Bounds from concavity in the t–J model on a chain with triangles and four sites per cell at n = 1/2

Spin-½ electrons move on an infinite one-dimensional lattice with sites A, B, C and D in each cell, and the operators c are projected so that no site is doubly occupied. Each cell's bonds, with the far end's cell offset in brackets, are of four types:
  α: A–B, A–C
  β: A–D
  γ: B–D, C–D
  δ: D–D(1)
Coordination numbers are 3 for A, 2 for B and C, and 5 for D.

  H = Σ_bonds [−t T_ij + J(S_i·S_j − (1/4) n_i n_j)],

with T_ij = Σ_σ (c†_iσ c_jσ + h.c.), n_i = n_i↑ + n_i↓ and S_i the spin at i. Here t = −1 and J = 0.5. There are n = 1/2 electrons per site, or 2 per cell, and e is the ground-state energy per site. What do energy bounds at other values of J prove about w = ⟨∂H/∂J⟩ per site, in any ground state at J = 0.5?

Bounds on e and w are rounded outwards (lower ones down, upper ones up). Gaps come from the printed numbers.

Here w = 0.5⟨S_i·S_j on α bonds⟩ − 0.125⟨n_i n_j on α bonds⟩ + 0.25⟨S_i·S_j on β bonds⟩ − 0.0625⟨n_i n_j on β bonds⟩ + 0.5⟨S_i·S_j on γ bonds⟩ − 0.125⟨n_i n_j on γ bonds⟩ + 0.25⟨S_i·S_j on δ bonds⟩ − 0.0625⟨n_i n_j on δ bonds⟩, averaged over equivalent terms. The ground state at J = 0.5 is a trial state at any other J, so e(J) ≤ e(0.5) + (J − 0.5)w. A lower bound at a larger J therefore limits w from below, and one at a smaller J from above.

Lower bounds come from Anderson's argument. In a symmetry-averaged state equivalent terms have equal means, so one cell of H − μ Σ n_i has the same mean as any cluster operator h with the same total coefficient for each type of term. That mean is at least the lowest level of h over all particle numbers. The equivalent sites are B ~ C. The coefficients are optimized on the sites A0 B0 C0 D0 D1, and then on D0 A1 B1 C1 D1 A2 B2 C2 D2 D3, there with T_ij and S_i·S_j allowed on further pairs, in 3 s a point. Sites are named by position, so B1 is site B of cell 1. Upper bounds are from matrix-product states of bond dimension up to 56. The gap between the two is given relative to the energy that the upper bound gains over uncorrelated sites, filled at random.

At J = 0.5, with sites numbered from 1 as listed, the coefficients on five sites, at μ = −0.53, round to
  h = 2(T_12 + T_13)/2 + T_14 + 2(T_24 + T_34)/2 + T_45 + (S_1·S_2 + S_1·S_3)/2 + 0.5 S_1·S_4 + (S_2·S_4 + S_3·S_4)/2 + 0.5 S_4·S_5 − 0.25(n_1 n_2 + n_1 n_3)/2 − 0.125 n_1 n_4 − 0.25(n_2 n_4 + n_3 n_4)/2 − 0.125 n_4 n_5 + 0.53 n_1 + 1.06(n_2 + n_3)/2 + 0.52 n_4 + 0.01 n_5.
With 0, 1, 2, … electrons the lowest levels are about 0.00, −1.32, −2.203, −2.201, −1.58, 0.37. The proved minimum gives e ≥ [−2.2031 − 0.53 × 2]/4 ≥ −0.8158. A separate certificate, not shown, has less rounded coefficients, and its own minimum over all particle numbers gives −0.8156.

At J = 1, the coefficients on five sites, at μ = −0.86, round to
  h = 2(T_12 + T_13)/2 + T_14 + 2(T_24 + T_34)/2 + T_45 + 2(S_1·S_2 + S_1·S_3)/2 + S_1·S_4 + 2(S_2·S_4 + S_3·S_4)/2 + S_4·S_5 − 0.5(n_1 n_2 + n_1 n_3)/2 − 0.25 n_1 n_4 − 0.5(n_2 n_4 + n_3 n_4)/2 − 0.25 n_4 n_5 + 0.86 n_1 + 1.72(n_2 + n_3)/2 + 0.74 n_4 + 0.12 n_5.
The levels are about 0.00, −1.10, −1.978, −1.976, −1.43, −0.06. The proved minimum gives e ≥ [−1.9783 − 0.86 × 2]/4 ≥ −0.9246. A separate certificate with less rounded coefficients gives −0.9243.

The table's other lower bounds, including all those on 10 sites, come from separate certificates that are not shown. Unless stated otherwise, what follows uses the better lower bound in each row.
J | lower bound, 5 sites | lower bound, 10 sites | upper bound | uncorrelated sites | gap
0 | −0.7484 | −0.6939 | – | – | –
0.125 | −0.7611 | −0.7081 | – | – | –
0.25 | −0.7748 | −0.7243 | −0.7127 | −0.0234 | 1.7%
0.375 | −0.7914 | −0.7443 | – | – | –
0.5 | −0.8156 | −0.7669 | −0.7594 | −0.0469 | 1.1%
0.75 | −0.8674 | −0.8171 | – | – | –
1 | −0.9243 | −0.8726 | −0.8676 | −0.0938 | 0.65%
1.5 | −1.0551 | −0.9987 | – | – | –
2 | −1.2068 | −1.1412 | – | – | –

The chords from J = 0.5 are:
  to 0: w ≤ (−0.7594 + 0.6939)/0.5 ≤ −0.131
  to 0.125: w ≤ (−0.7594 + 0.7081)/0.375 ≤ −0.136
  to 0.25: w ≤ (−0.7594 + 0.7243)/0.25 ≤ −0.140
  to 0.375: w ≤ (−0.7594 + 0.7443)/0.125 ≤ −0.120
  to 0.75: w ≥ (−0.8171 + 0.7594)/0.25 ≥ −0.231
  to 1: w ≥ (−0.8726 + 0.7594)/0.5 ≥ −0.227
  to 1.5: w ≥ (−0.9987 + 0.7594) ≥ −0.240
  to 2: w ≥ (−1.1412 + 0.7594)/1.5 ≥ −0.255
So −0.227 ≤ w ≤ −0.140, from J = 1 and 0.25. The trial state has −0.199 (uncertified). With five sites the range is −0.296 to −0.022. The short chord to 0.75 is not the best, and over so small a step the gap 0.0075 amounts to 0.030 in w.

At J = 0.25 the best chords go to 0.75 and 0: w ≥ (−0.8171 + 0.7127)/0.5 ≥ −0.209 and w ≤ (−0.7127 + 0.6939)/0.25 ≤ −0.075, against −0.166 in the trial state.
At J = 1 the best chords go to 1.5 and 0.75: w ≥ (−0.9987 + 0.8676)/0.5 ≥ −0.263 and w ≤ (−0.8676 + 0.8171)/0.25 ≤ −0.202, against −0.233 in the trial state.
These two ranges overlap, so they do not prove that w changes at all. Concavity also fills in the table: e(0.625) is at least the average of −0.7669 and −0.8171, so at least −0.7920, and at most −0.7594 + 0.125 × (−0.140) ≤ −0.7769.